Bounding an observable with 2-RDM conditions: the valence electrons of arsine with the three bonds at As in one plane

Arsine (AsH₃, SMILES [AsH3]), with the three bonds at As in one plane. Bond lengths in Å: As–H2, As–H3, As–H4 1.50. We keep 8 electrons in 7 delocalized RHF/def2-SVP orbitals, named by their main parts, and freeze the other 28. Filled in the mean field: 1 = σ(As–H2) + σ(As–H3) + σ(As–H4), 2 = σ(As–H2) − σ(As–H4), 3 = σ(As–H2) − σ(As–H3) + σ(As–H4), 4 = p(As). Empty: 5 = σ*(As–H3) + σ*(As–H2) + σ*(As–H4), 6 = σ*(As–H3) − σ*(As–H2) − σ*(As–H4), 7 = σ*(As–H2) − σ*(As–H4).

H = Σ h_pq E_pq + ½ Σ (pq|rs)(E_pq E_rs − δ_qr E_ps), where E_pq = a_p†a_q + b_p†b_q, and a and b annihilate up and down electrons. Our bounds are for this finite model, defined by these rounded integrals, with h_pq = h_qp, (pq|rs) = (qp|rs) = (rs|pq) and all others zero. Repulsion integrals under 15 were replaced by their mean field. All energies are in millihartree.
h11 = −3203, h22 = −2836, h33 = −2836, h44 = −2604, h55 = −2380, h66 = −2269, h77 = −2269, h15 = −228, h27 = −184, h36 = 184
(11|11) = 409, (11|22) = 376, (11|33) = 376, (11|44) = 364, (11|55) = 365, (11|66) = 375, (11|77) = 375, (22|22) = 422, (22|33) = 318, (22|44) = 319, (22|55) = 359, (22|66) = 333, (22|77) = 389, (33|33) = 422, (33|44) = 319, (33|55) = 359, (33|66) = 389, (33|77) = 333, (44|44) = 379, (44|55) = 318, (44|66) = 325, (44|77) = 325, (55|55) = 367, (55|66) = 360, (55|77) = 360, (66|66) = 393, (66|77) = 336, (77|77) = 393
(12|12) = 102, (13|13) = 102, (14|14) = 60, (15|15) = 53, (16|16) = 42, (17|17) = 42, (23|23) = 52, (25|25) = 64, (26|26) = 31, (27|27) = 74, (35|35) = 64, (36|36) = 73, (37|37) = 31, (45|45) = 28, (46|46) = 15, (47|47) = 15, (56|56) = 93, (57|57) = 93, (67|67) = 29
(11|15) = 45, (11|27) = 29, (11|36) = −29, (22|13) = 64, (22|27) = −27, (22|35) = −48, (22|36) = −24, (22|56) = −60, (33|13) = −64, (33|27) = 24, (33|35) = 48, (33|36) = 27, (33|56) = 60, (44|15) = 60, (44|27) = 40, (44|36) = −40, (66|13) = −21, (66|15) = 18, (66|16) = −26, (66|27) = 16, (66|35) = 35, (66|56) = 29, (77|13) = 21, (77|15) = 18, (77|16) = 26, (77|35) = −35, (77|36) = −16, (77|56) = −29
(12|23) = 64, (12|25) = −50, (12|26) = 41, (12|37) = −41, (12|57) = 87, (12|67) = −21, (13|27) = −41, (13|35) = −50, (13|36) = −41, (13|56) = −87, (14|45) = 37, (15|27) = 46, (15|36) = −45, (16|35) = −31, (17|25) = 31, (17|67) = 26, (23|25) = −48, (23|26) = 26, (23|37) = −25, (23|57) = 60, (23|67) = −28, (25|26) = −34, (25|37) = 34, (25|57) = −60, (25|67) = 35, (26|37) = −26, (26|57) = 45, (27|35) = 34, (27|36) = −16, (27|56) = 45, (35|36) = 34, (35|56) = 60, (36|56) = 45, (37|57) = −45, (57|67) = −29

We want two-sided bounds on A = n3, the number of electrons in orbital 3, in the lowest singlet. Which conditions matter for it? The variational 2-RDM (two-electron reduced density matrix) lower bound, or bootstrap, is a semidefinite program. Its unknowns are the one- and two-body moments (expectation values), and it minimizes ⟨H⟩ under conditions that the true state meets. The moments that it finds, the minimizer, need not be those of any state. They can be taken real, and averaged over spin rotations and the changes of orbitals' signs that leave H unchanged. We start with the sum rules ⟨N⟩ = 8, ⟨E_pq N⟩ = 8⟨E_pq⟩ and ⟨S²⟩ = 0, and with ⟨O†O⟩ ≥ 0 for every O that removes two electrons (the P condition), adds two (Q) or moves one (G). To bound A, we minimize ⟨A⟩ or ⟨−A⟩ instead, with the ceiling ⟨H⟩ ≤ −13713.49, which is just above the energy of CISD (up to two electrons moved from 2222000). We build several such CI states with the help of the exact eigenvector, and pick one with a small error. At each step we try further conditions, going on to larger ones, up to a limit, if none gains much. We shortlist them by their results, and from that list keep the cheapest that narrows the range at least two thirds as much as the best. Tables also give the gain in the energy bound.

For orbital 1, say, n1 = E11, m1 = 2 − n1, S1 is its spin, and z1 and s1 project on zero and single occupation. A configuration lists the number of electrons in each orbital. We compare with a trial state, here the lowest singlet eigenvector, at −13714.793. Its main configurations, with their weights rounded down, are 2222000 96.0%, 2202200 0.49%, 2022200 0.48%, 1122101 0.41%, 2112101 0.40%, 1212110 0.40%. Numbers are computed in floating point unless they are called proved. Proved bounds are rounded outwards. Unproved energies and gains can be off by 1 in their last digit, as we round them so that they add up. Working uses the printed numbers, an expectation value given without working uses the unrounded moments, and a 0 may be a small number rounded.

The trial state has ⟨A⟩ = 1.9686. Adding λA to H, made Hermitian, would change its energy by λ⟨A⟩ − ½χλ² to second order, with χ = 0.1 per hartree. So actual states with a small extra energy g can shift ⟨A⟩ by about √(2χg). P, Q and G bound the energy by −13725.326, which is g = 11.836 below the ceiling, and that suggests a range of ±0.0487. Diagonalizing H + λA for all λ shows that actual singlet states within that g shift it by −0.0709 and +0.0291 at most.

Step 1. The range is 1.8929 to 1.9949, a width of 0.1020. We always look at the end that is further from the trial state's value. Here that is the lower end, the minimizer of ⟨A⟩. We show a few of the moments, rounded, in units of 10⁻⁴. We mostly pick ones that differ a lot from the trial state's, or that A or a test below depends on.
moment | meaning | trial state | minimizer
m3 | holes in orbital 3 | 314 | 1071
n3 | electrons in orbital 3 | 19686 | 18929
n5 | electrons in orbital 5 | 425 | 1058
z4 | p(As) empty | 22 | 46
S1·S4 | spin correlation of orbital 1 and p(As) | 0 | 12
E63 | an electron from orbital 3 to orbital 6 | 67 | 376
E53² | a pair from orbital 3 to orbital 5 | −1391 | −3241
Against the trial state, the minimizer changes the terms of H that move no electrons by +57.65. Among the others, it saves most on moving a pair from orbital 3 to orbital 5 (−11.84), then two electrons from orbitals 1 and 3 to orbitals 5 and 6 (−6.44), then a pair from orbital 3 to orbital 6 (−4.46).
With K = n5 + n6 + n7 electrons excited, ⟨K(K − 1)⟩/⟨K⟩ would be 1 for double excitations alone. It is 1.05 in the trial state and 2.02 in the minimizer, whose excitations come in larger bunches.

In the first two steps we search separately for broken equations ⟨[H, E_pq]⟩ = 0, and may reserve a numbered test for one of them, even if other kinds of test promise more. To find the other numbered tests, we scan thousands of simple inequalities at the minimizer, and pick a few that it breaks, favouring short ones with a large estimated gain.

(1) An eigenstate's energy doesn't change to first order when orbital 6 is rotated into orbital 3, so ⟨[H, E36]⟩ = 0. We write out the commutator's largest terms, with the moments as plain numbers, and add the others last.
⟨[H, E36]⟩ = ⟨−786 E63 − 60 E53² + 60 n5 − 30 m3n5 + 27 E63² − 45 E72E53 − 32 E53E63 + …⟩ = −786(0.0376) − 60(−0.3241) + 60(0.1058) − 30(0.1568) + 27(−0.1726) − 45(−0.0894) − 32(−0.1211) + (−3.95) ≈ −9.18, which is impossible.

(2) An odd number of electrons in orbital 3 leaves a net spin. With Y = m3 − 1 and T = S3 + 2 S4, Y + 2Tz is odd, so its square is at least 1, and averaging over rotations gives 3Y² + 4T² ≥ 3.
⟨Y²⟩ = ⟨1 − m3 + 2 z3⟩ = 10000 − 1071 + 2(447) = 9823
⟨T²⟩ = ⟨¾ s3 + 3 s4 + 4 S3·S4⟩ = ¾(176) + 3(6) + 4(−17) = 82
⟨3Y² + 4T² − 3⟩ = 3(9823) + 4(82) − 30000 = −203, which is impossible. The trial state gives 0.

(3) The spin of orbital 1 can couple to p(As) only while that holds one electron, and S1·S4 is −¾ in a singlet and ¼ in a triplet. So S1·S4 ≤ ¼ s4.
⟨¼ s4 − S1·S4⟩ = ¼(6) − 12 = −10.5, which is impossible. The trial state gives 0.

Erdahl's T1 condition is ⟨O†O + OO†⟩ ≥ 0 for any sum O of products of three annihilators. The three-body terms cancel. T2 is like T1, but for products of a creator followed by two annihilators. Braces limit O to some orbitals. Three sets in braces give the orbitals for each of O's three factors. Doublet or quartet limits O to that spin. We can ask that a few orbitals have a positive reduced density matrix, with only the electron numbers and spins that the other orbitals can complete. Its higher moments are new unknowns, shared with any other condition on those orbitals. The Brillouin conditions are ⟨[H, E_pq]⟩ = 0, which holds in any eigenstate.
A condition's cost is its number of Lagrange multipliers: one for an equation or inequality, and r(r + 1)/2 for each spin block with r rows, which makes 3724 for P, Q and G.
To search for good orbitals for a type of condition, we estimate the gains of many choices for the end that we look at, solve with up to three of the most promising, and list the best for that end. Other candidates may just take the orbitals of a numbered test. In all we solve with 18 conditions, and list 10.
condition | cost | energy gain | least ⟨A⟩ | greatest ⟨A⟩ | width
(1) alone | 1 | 0.000 | 1.8931 | 1.9949 | 0.1018
(3) alone | 1 | 0.009 | 1.8933 | 1.9949 | 0.1016
density matrix of {1,4} | 15 | 0.009 | 1.8933 | 1.9949 | 0.1016
density matrix of {3,4} | 15 | 0.000 | 1.8931 | 1.9949 | 0.1018
Brillouin conditions | 21 | 0.000 | 1.8931 | 1.9948 | 0.1017
T1 on {3,5,6} | 37 | 0.223 | 1.8936 | 1.9949 | 0.1013
(2) for every choice of orbitals | 42 | 0.011 | 1.8932 | 1.9949 | 0.1017
density matrix of {2,5,7} | 105 | 0.319 | 1.8951 | 1.9949 | 0.0998
quartet T2 on {2,3,5,6}†{2,6,7}{5,6,7} | 300 | 0.818 | 1.8991 | 1.9947 | 0.0956
T2 on {2,7}†{3,6}{1,5,6} | 308 | 2.161 | 1.9019 | 1.9946 | 0.0927
The Brillouin conditions close 0% of the energy gap, and under 1% of the range. We keep quartet T2 on {2,3,5,6}†{2,6,7}{5,6,7}.

Step 2. We look at the lower end, the minimizer of ⟨A⟩.
moment | meaning | trial state | minimizer
m3 | holes in orbital 3 | 314 | 1009
n3 | electrons in orbital 3 | 19686 | 18991
n5 | electrons in orbital 5 | 425 | 1010
z4 | p(As) empty | 22 | 45
E53² | a pair from orbital 3 to orbital 5 | −1391 | −3139
⟨K(K − 1)⟩/⟨K⟩ is 1.83, against 1.05 in the trial state.

(4) W = S2·S4 − 3 S1·S4 vanishes unless p(As) has an unpaired electron. If only orbital 2 has one too, W ≥ −¾, and if only 1 has, W ≥ −¾. If both have, W is −½ in the quartet and ½ ± ½√13 in the doublets. So, rounding down, W ≥ −(11/8) s4.
⟨(11/8) s4 + S2·S4 − 3 S1·S4⟩ = (11/8)(7) + (−7) − 3(17) ≈ −48, which is impossible. The trial state gives 0.

(5) An odd number of electrons in orbital 1 leaves a net spin. With Y = m1 − 1 and T = S1 − 2 S4, Y + 2Tz is odd, so 3Y² + 4T² ≥ 3.
⟨Y²⟩ = ⟨1 − m1 + 2 z1⟩ = 10000 − 233 + 2(64) = 9895
⟨T²⟩ = ⟨¾ s1 + 3 s4 − 4 S1·S4⟩ = ¾(105) + 3(7) − 4(17) ≈ 32
⟨3Y² + 4T² − 3⟩ = 3(9895) + 4(32) − 30000 = −187, which is impossible. The trial state gives 0.

A triangle inequality says that the probabilities of an occupation pattern on three spin orbitals and of its opposite have a nonnegative sum.
We solve with 15 conditions, and list 9.
condition | cost | energy gain | least ⟨A⟩ | greatest ⟨A⟩ | width
(4) alone | 1 | 0.032 | 1.8996 | 1.9947 | 0.0951
(5) alone | 1 | 0.008 | 1.8995 | 1.9947 | 0.0952
Brillouin conditions | 21 | 0.002 | 1.8993 | 1.9947 | 0.0954
(5) for every choice of orbitals | 42 | 0.010 | 1.8995 | 1.9947 | 0.0952
(4) for every choice of orbitals | 210 | 0.086 | 1.8997 | 1.9946 | 0.0949
T1 on {1,3,5,6} | 220 | 0.953 | 1.9033 | 1.9946 | 0.0913
T2 on {2,7}†{1,5,6}{3,5,6} | 484 | 1.960 | 1.9053 | 1.9944 | 0.0891
T1 on {2,7}{1,3,6}{3,5,6} | 484 | 3.935 | 1.9134 | 1.9934 | 0.0800
all triangle inequalities | 728 | 0.030 | 1.8995 | 1.9947 | 0.0952
We keep T1 on {2,7}{1,3,6}{3,5,6}.

Step 3. We look at the lower end, the minimizer of ⟨A⟩.
moment | meaning | trial state | minimizer
m3 | holes in orbital 3 | 314 | 866
n3 | electrons in orbital 3 | 19686 | 19134
n5 | electrons in orbital 5 | 425 | 843
z4 | p(As) empty | 22 | 51
E53² | a pair from orbital 3 to orbital 5 | −1391 | −2685
⟨K(K − 1)⟩/⟨K⟩ is 1.69, against 1.05 in the trial state.

(6) W = S3·S4 − 2 S1·S4 vanishes unless p(As) has an unpaired electron. If only orbital 3 has one too, W ≥ −¾, and if only 1 has, W ≥ −½. If both have, W is −¼ in the quartet and ¼ ± ½√7 in the doublets. So, rounding down, W ≥ −(9/8) s4.
⟨(9/8) s4 + S3·S4 − 2 S1·S4⟩ = (9/8)(13) + (−30) − 2(16) ≈ −47, which is impossible. The trial state gives 0.

(7) The spin of p(As) can't pair fully with orbitals 3 and 5 at once. They have spin j ≤ 1, and its product with a spin ½ is at least −(j + 1)/2. So S4·(S3 + S5) ≥ −s4.
⟨s4 + S3·S4 + S4·S5⟩ = 13 + (−30) + (−6) = −23, which is impossible. The trial state gives 0.

We solve with 29 conditions, and list 10. From a long list like this one we also drop some at random, but never the best of all for that end.
condition | cost | energy gain | least ⟨A⟩ | greatest ⟨A⟩ | width
(6) alone | 1 | 0.079 | 1.9144 | 1.9934 | 0.0790
(7) alone | 1 | 0.026 | 1.9140 | 1.9934 | 0.0794
Brillouin conditions | 21 | 0.002 | 1.9135 | 1.9933 | 0.0798
density matrix of {3,4,5} | 105 | 0.032 | 1.9142 | 1.9933 | 0.0791
(6) for every choice of orbitals | 210 | 0.087 | 1.9145 | 1.9934 | 0.0789
T1 on {2,5,6,7} | 220 | 0.296 | 1.9152 | 1.9931 | 0.0779
density matrix of {1,3,5,6} | 902 | 1.634 | 1.9207 | 1.9911 | 0.0704
quartet T2 on {1,2,3,5,6,7}†{1,3,5,7}{2,3,5,7} | 1830 | 1.830 | 1.9224 | 1.9908 | 0.0684
T1 on {1,2,3,5,6,7} | 2695 | 3.150 | 1.9310 | 1.9900 | 0.0590
quartet T2 on {1,2,3,5,6,7} | 4095 | 3.888 | 1.9348 | 1.9876 | 0.0528
We keep T1 on {1,2,3,5,6,7}.

Step 4. We look at the lower end, the minimizer of ⟨A⟩.
moment | meaning | trial state | minimizer
m3 | holes in orbital 3 | 314 | 690
n3 | electrons in orbital 3 | 19686 | 19310
z4 | p(As) empty | 22 | 56
m3n5 | holes in orbital 3 times electrons in orbital 5 | 331 | 890
E53² | a pair from orbital 3 to orbital 5 | −1391 | −2297
⟨K(K − 1)⟩/⟨K⟩ is 1.52, against 1.05 in the trial state.

(8) W = 2 S3·S4 + S4·S5 vanishes unless p(As) has an unpaired electron. If only orbital 3 has one too, W ≥ −3/2, and if only 5 has, W ≥ −¾. If both have, W is ¾ in the quartet and −¾ ± ½√3 in the doublets. So, rounding down, W ≥ −(13/8) s4.
⟨(13/8) s4 + 2 S3·S4 + S4·S5⟩ = (13/8)(5) + 2(−17) + (−13) ≈ −39, which is impossible. The trial state gives 0.

(9) The spin of p(As) can't pair fully with orbitals 2, 3 and 5 at once. They have spin j ≤ 3/2. So S4·(S2 + S3 + S5) ≥ −(5/4) s4.
⟨(5/4) s4 + S2·S4 + S3·S4 + S4·S5⟩ = (5/4)(5) + 4 + (−17) + (−13) = −19.75, which is impossible. The trial state gives 0.

T2′ extends T2 by letting each of its two squares add its own single annihilators, on any of the same orbitals, to O.
We solve with 28 conditions, and list 10.
condition | cost | energy gain | least ⟨A⟩ | greatest ⟨A⟩ | width
(9) alone | 1 | 0.085 | 1.9315 | 1.9900 | 0.0585
(8) alone | 1 | 0.028 | 1.9316 | 1.9900 | 0.0584
Brillouin conditions | 21 | 0.000 | 1.9311 | 1.9900 | 0.0589
(8) for every choice of orbitals | 210 | 0.071 | 1.9317 | 1.9898 | 0.0581
T1 on {3,4,5,6} | 220 | 0.000 | 1.9310 | 1.9900 | 0.0590
density matrix of {2,3,4,5} | 902 | 0.243 | 1.9329 | 1.9896 | 0.0567
density matrix of {1,3,4,5} | 902 | 0.400 | 1.9335 | 1.9891 | 0.0556
quartet T2 on {1,2,3,4,5}†{1,3,4,5,6}{2,3,4,5,6} | 2850 | 0.484 | 1.9337 | 1.9887 | 0.0550
all of T1 | 6958 | 1.013 | 1.9365 | 1.9881 | 0.0516
T2′ on {1,2,3,4}†{1,2,3,4}{2,3,4,5,6,7} | 17163 | 0.584 | 1.9341 | 1.9885 | 0.0544
We keep all of T1.

Step 5. We look at the lower end, the minimizer of ⟨A⟩.
moment | meaning | trial state | minimizer
m3 | holes in orbital 3 | 314 | 635
n3 | electrons in orbital 3 | 19686 | 19365
z4 | p(As) empty | 22 | 37
m3n5 | holes in orbital 3 times electrons in orbital 5 | 331 | 787
E53² | a pair from orbital 3 to orbital 5 | −1391 | −2159
⟨K(K − 1)⟩/⟨K⟩ is 1.39, against 1.05 in the trial state.

(10) The spin of p(As) can't pair fully with orbitals 3 and 6 at once. They have spin j ≤ 1. So S4·(S3 + S6) ≥ −s4.
⟨s4 + S3·S4 + S4·S6⟩ = 5 + (−15) + 0 = −10, which is impossible. The trial state gives 0.

We solve with 22 conditions, and list 10.
condition | cost | energy gain | least ⟨A⟩ | greatest ⟨A⟩ | width
Brillouin conditions | 21 | 0.000 | 1.9365 | 1.9880 | 0.0515
density matrix of {3,4,6} | 105 | 0.004 | 1.9369 | 1.9880 | 0.0511
T1 on {1,2,3,4} | 220 | 0.000 | 1.9365 | 1.9881 | 0.0516
all triangle inequalities | 728 | 0.017 | 1.9369 | 1.9880 | 0.0511
density matrix of {1,3,5,6} | 902 | 0.282 | 1.9383 | 1.9865 | 0.0482
density matrices of {1,3,4,6} and {1,3,5,6} | 1804 | 0.361 | 1.9392 | 1.9863 | 0.0471
T1 on {1,2,3,4,5,6} | 2695 | 0.000 | 1.9365 | 1.9881 | 0.0516
quartet T2 on {1,2,3,5,6,7} | 4095 | 0.337 | 1.9391 | 1.9863 | 0.0472
doublet T2 on {1,2,3,4}†{1,2,3,4}{1,2,3,5} | 4278 | 0.153 | 1.9371 | 1.9875 | 0.0504
T2 on {1,2,5,6,7}†{1,2,7}{1,2,3,5,6} | 10345 | 0.170 | 1.9379 | 1.9874 | 0.0495
We keep the density matrix of {1,3,5,6}.

For comparison, we add whole conditions to P, Q and G in place of ours.
condition | cost | energy gap | width | width with the Brillouin conditions too
all of T1 | 6958 | 1.629 | 0.0517 | 0.0516
all of T2′ | 74781 | 0.135 | 0.0341 | 0.0341

For the conditions that we kept, the Lagrange multipliers write A and −A as constants plus terms with nonnegative expectation values (sum-of-squares certificates, too long to print). Rounding them and the trial state, checking in exact arithmetic and rounding the result outwards proves 1.9383 ≤ ⟨A⟩ ≤ 1.9866.